Frustrating spins 1/2 on a polyhedron of 4 triangles and 4 quadrilaterals

All 8 sites have spin s = 1/2. H = Σ J Sᵢ·Sⱼ over 14 bonds:
J = 1 on 1–8, 2–4, 3–4, 3–5, 3–8, 4–7, 6–7, 7–8
J = x on 1–2, 1–7, 2–3, 4–5, 5–6, 6–8
As x rises from 0, bound the first point x* at which the ground state's total spin changes.

Bounds are rounded outwards (lower ones down, upper ones up), and the intercepts and slopes of the states' lines are rounded up.

Write H = A + xB. For x ≤ 0, Lieb–Mattis applies to the sublattices {1,2,3,7} and {4,5,6,8}, of spins 4×1/2 = 2 and 4×1/2 = 2, so S = 0. Let E be the lowest energy with S = 0, and F that of the other 4 sectors. Certified diagonalization (<0.1 s) gives, at x = 0:
S | multiplets | energy ≥ | slope ⟨B⟩ ≤
0 | 14 | −3.468 | 0.988
1 | 28 | −3.032 | 1.157
2 | 20 | −2.347 | 0.968
3 | 7 | −0.619 | 1.224
The one sector left out has energy ≥ 1.999.

Split B into solvable pieces, with S(…) summing spins:
  0.5 S₁·S(2,7) ≥ −0.5×(1/2)×(1 + 1) = −0.5; likewise S₂·S(1,3), S₅·S(4,6) and S₆·S(5,8)
  0.5 S₁·S₇ ≥ −0.5×(1/2)×(1/2 + 1) = −0.375; likewise S₂·S₃, S₄·S₅ and S₆·S₈
Pairs in several pieces get their full J: 2×0.5 = 1 on 1–2, 1–7 (and pairs equivalent by symmetry). So B ≥ −4×0.5 − 4×0.375 = −3.5. By Weyl, F ≥ −3.032 − 3.5x while E's state at x = 0 gives E ≤ −3.467 + 0.988x, so x* ≥ 0.435/4.488 ≥ 0.0969.

E and F are concave, so they lie above their chords and below their states' lines ⟨A⟩ + x⟨B⟩. The spin holds while one of E's lines is under F's chords, and has changed once one of F's lines is under E's chords.
x = 2: E ≥ −7.058 with line −1.349 − 2.853x, and F ≥ −5.85 (S = 1) with line −0.947 − 2.45x.
  −3.467 + 0.988x minus F's chord is −0.435 at 0 and 4.359 at 2, so x* ≥ 2×0.435/4.794 ≥ 0.18.
x = 1: E ≥ −4.45 with line −2.143 − 2.306x, and F ≥ −3.595 (S = 1) with line −1.757 − 1.836x.
  −3.467 + 0.988x minus F's chord is −0.435 at 0 and 1.116 at 1, so x* ≥ 1×0.435/1.551 ≥ 0.28.
x = 0.5: E ≥ −3.437 with line −2.702 − 1.467x, and F ≥ −2.91 (S = 1) with line −2.461 − 0.896x.
  [0, 0.5] is safe: at worst, where two of E's lines meet at 0.765/2.455, −3.159 < −2.956.
  [0.5, 1] is safe: at worst, at 0.5, −3.435 < −2.910.
  [1, 2] is safe: at worst, at 1, −4.449 < −3.595.

So S = 0 for every x up to 2, and x* is larger, if it exists. Classical spins start to cant near 0.172. Further diagonalization finds a ground state with S = 0 at x = 3, 5 and 10.